Classical Heisenberg spins on the hcp lattice, with J₁, J₁′, J₃ and J₄

The infinite hcp lattice consists of the integer points (x, y, z) with x − y ≡ 0 mod 3 for even z and x − y ≡ 1 mod 3 for odd z, with metric R² = x² + xy + y² + 2z². Each site has a classical unit vector S in three dimensions, and H = Σ J Sᵢ·Sⱼ, counting each pair once, with couplings labelled by symmetry class.

class | R² | example | pairs per site
1 | 3 | (0,0,0) to (1,1,0), Δz = 0 | 3
1′ | 3 | (0,0,0) to (1,0,1), Δz = ±1 | 3
3 | 8 | (0,0,0) to (0,0,2) | 1
4 | 9 | (0,0,0) to (2,1,1), Δz = ±1 | 6

Bound the ground-state energy per site, E₀, for (J₁, J₁′, J₃, J₄) = (−3, 3, −2, −1), (20, 19, −1, 6), (3, 1, 2, 2) and (5, 1, 2, 2).

Decimal bounds are rounded outwards (lower ones down, upper ones up). The field that saturates the spins is rounded up, and gaps come from the printed bounds.

The Luttinger–Tisza method relaxes |S| = 1 on every site to ⟨|S|²⟩ = 1 on average. The energy is then a quadratic form in Fourier modes, so E₀ ≥ min λ(k), where λ is the lowest eigenvalue of Λ = ½ Σ J e^(ik·r), summed over the separations r from one sublattice to another. Here k·r = ux + vy + wz, and the sublattices are those of (0,0,0) and (1,0,1). The nonzero upper entries are
Λ₁₁ = Λ₂₂ = J₁(cos(2u−v) + cos(u+v) + cos(u−2v)) + J₃ cos 2w
Λ₁₂ = (1/2)J₁′(e^(i(u+w)) + e^(i(u−w)) + e^(i(−v+w)) + e^(i(−v−w)) + e^(i(−u+v+w)) + e^(i(−u+v−w))) + (1/2)J₄(e^(i(3u−v+w)) + e^(i(3u−v−w)) + e^(i(2u+v+w)) + e^(i(2u+v−w)) + e^(i(u−3v+w)) + e^(i(u−3v−w)) + e^(i(−u−2v+w)) + e^(i(−u−2v−w)) + e^(i(−2u+3v+w)) + e^(i(−2u+3v−w)) + e^(i(−3u+2v+w)) + e^(i(−3u+2v−w)))

Symmetric points of the zone, with some exact eigenvalues, are:
k₁ = (0°, 0°, 0°): 3J₁ − 3J₁′ + J₃ − 6J₄, 3J₁ + 3J₁′ + J₃ + 6J₄
k₂ = (0°, 0°, 90°): 3J₁ − J₃ (×2)
k₃ = (120°, 0°, 0°): (2J₃ − 3J₁)/2 (×2)
k₄ = (60°, −60°, 0°): J₃ − J₁ − J₁′ − 2J₄, J₁′ + J₃ + 2J₄ − J₁
k₅ = (120°, 0°, 90°): (−3J₁ − 2J₃)/2 (×2)
k₆ = (120°, 60°, 90°): −J₁ − J₃ (×2)

For (−3, 3, −2, −1), in terms of each class's mean C = ⟨Sᵢ·Sⱼ⟩, the energy per site is E = −9C₁ + 9C₁′ − 2C₃ − 6C₄ ≥ −26. A squared sum of the spins a, b, c, … of a cluster is never negative, and averaging it over the cluster's symmetry images constrains these means. Brackets give the classes of its pairs. Elaborate squares can do better than simple ones, but are listed only where they match the best bound from λ.
On the rhombus a (0,0,0), b (1,1,0), c (0,−1,1), d (1,0,1) [ab, cd in class 1; ac, ad, bd in 1′; bc in 4], ⟨|b + d − a − c|²⟩ = 4 − 4C₁ + 2C₁′ − 2C₄, so L₁ = 2 − 2C₁ + C₁′ − C₄ ≥ 0.
On the tetrahedron a (0,0,0), b (1,0,1), c (2,1,1), d (0,0,2) [bc in 1; ab, bd in 1′; ad in 3; ac, cd in 4], L₂ = ⟨|a + 2b − c + d|²⟩ = 7 − 4C₁ + 8C₁′ + 2C₃ − 4C₄ ≥ 0. So E + 59/4 = 3L₁ + (3/4)L₂ + (7/2)(1 − C₃) ≥ 0.
In floating point, λ = −14, −7, 5/2, 0, 13/2, 5 at the symmetric points. The least found is −14.1939, at k = (29.8°, 14.9°, 0°). A grid of N steps along each reciprocal period misses at most B(2π/N)²/8, where B sums bounds on Λ's second derivatives in those phases. With B = 485/12, the grids N = 8, 64, 8192 (refined only where needed, in interval arithmetic) each have the least λ = −14.1939, and so prove E₀ ≥ −17.4, −14.243, −14.1940, in 2 s.
Coplanar spins at azimuth k·r + φ on the site at r (one φ for each sublattice), with k = (−14.9°, 14.9°, 0°), φ = (0°, 177°), all at polar angle 90° (as whenever none is given), have C = (0.807200, −0.931925, 1, −0.576366) and E ≤ −14.1939. So −14.1940 ≤ E₀ ≤ −14.1939. Relative to the size of the upper bound, the gaps were 83% (bonds), 3.9% (squares) and 0.00070% (Luttinger–Tisza, all from the grid and rounding). The lower bound used only ⟨|S|²⟩ = 1, so it holds for every mode. The uniform mode has eigenvalue −8, so at magnetization M, E ≥ −14.1940 + 6.194M², and a field h ≥ 12.39, which adds −hM, saturates the spins.

For (20, 19, −1, 6), E = 60C₁ + 57C₁′ − C₃ + 36C₄ ≥ −154.
On the tetrahedron a (0,0,0), b (1,1,0), c (−1,2,0), d (0,−1,1) [ab, ac, bc in 1; ad in 1′; bd, cd in 4], L₃ = ⟨|a + b + c + 2d|²⟩ = 7 + 6C₁ + 4C₁′ + 8C₄ ≥ 0.
On the sites of L₃, ⟨|a + b + c + d|²⟩ = 4 + 6C₁ + 2C₁′ + 4C₄, so L₄ = 2 + 3C₁ + C₁′ + 2C₄ ≥ 0.
On the sites of L₁, ⟨|a + b + c + d|²⟩ = 4 + 4C₁ + 6C₁′ + 2C₄, so L₅ = 2 + 2C₁ + 3C₁′ + C₄ ≥ 0. So E + 523/10 = (3/10)L₃ + 9L₄ + (78/5)L₅ + (1 − C₃) ≥ 0.
Here λ = −34, 61, −31, −52, −29, −19 at the symmetric points. The least found is −52, at k₄. With B = 2899/12, the grids N = 8, 64, 8192 each have the least λ = −52, and so prove E₀ ≥ −70.7, −52.30, −52.0001, in 0.3 s.
Collinear spins with k = (180°, 0°, 0°), φ = (0°, 0°) have C = (−1/3, −1/3, 1, −1/3) and E = −52. So −52.0001 ≤ E₀ ≤ −52. The gaps were 196% (bonds), 0.58% (squares) and 0.00019% (Luttinger–Tisza, all from the grid and rounding).

For (3, 1, 2, 2), E = 9C₁ + 3C₁′ + 2C₃ + 12C₄ ≥ −26.
On a (1,0,−1), b (1,1,0), c (2,2,0), d (0,3,0), e (1,0,1) [bc, bd, cd in 1; ab, be in 1′; ae in 3; ac, ad, ce, de in 4], L₆ = ⟨|a + b + c + d + e|²⟩ = 5 + 6C₁ + 4C₁′ + 2C₃ + 8C₄ ≥ 0.
On the tetrahedron a (1,0,−1), b (2,2,0), c (0,3,0), d (1,0,1) [bc in 1; ad in 3; ab, ac, bd, cd in 4], ⟨|a + b + c + d|²⟩ = 4 + 2C₁ + 2C₃ + 8C₄, so L₇ = 2 + C₁ + C₃ + 4C₄ ≥ 0. So E + 33/4 = 2L₄ + (1/4)L₆ + (3/2)L₇ ≥ 0.
Here λ = −4, 7, −5/2, −6, −13/2, −5 at the symmetric points. The least found is −6.6394, at k = (52.8°, −52.8°, 44.2°). With B = 677/12, the grids N = 8, 64, 8192 have the least λ = −6.5355, −6.6377, −6.6394, and so prove E₀ ≥ −10.9, −6.706, −6.6395, in 2 s.
Coplanar spins with k = (52.8°, −52.8°, 44.2°), φ = (0°, 85.3°) have C = (−0.28652, −0.13161, 0.02792, −0.31015) and E ≤ −6.6394. So −6.6395 ≤ E₀ ≤ −6.6394. The gaps were 292% (bonds), 24% (squares) and 0.0015% (Luttinger–Tisza, all from the grid and rounding).

For (5, 1, 2, 2), E = 15C₁ + 3C₁′ + 2C₃ + 12C₄ ≥ −32.
On the regular tetrahedron a (2,−1,0), b (0,0,0), c (1,1,0), d (1,0,1) [ab, ac, bc in 1; ad, bd, cd in 1′], ⟨|a + b + c − d|²⟩ = 4 + 6C₁ − 6C₁′, so L₈ = 2 + 3C₁ − 3C₁′ ≥ 0. So E + 11 = 2L₄ + L₆ + L₈ ≥ 0.
Here λ = 2, 13, −11/2, −8, −19/2, −7 at the symmetric points. The least found is −19/2, at k₅. With B = 773/12, the grids N = 8, 64, 8192 have the least λ = −9.0711, −9.4918, −9.5000, and so prove E₀ ≥ −14.1, −9.570, −9.5001, in 0.5 s.
Coplanar spins with k = (120°, 0°, 90°), φ = (0°, 0°) have C = (−1/2, 0, −1, 0) and E = −19/2. So −9.5001 ≤ E₀ ≤ −19/2. The gaps were 237% (bonds), 16% (squares) and 0.0011% (Luttinger–Tisza, all from the grid and rounding).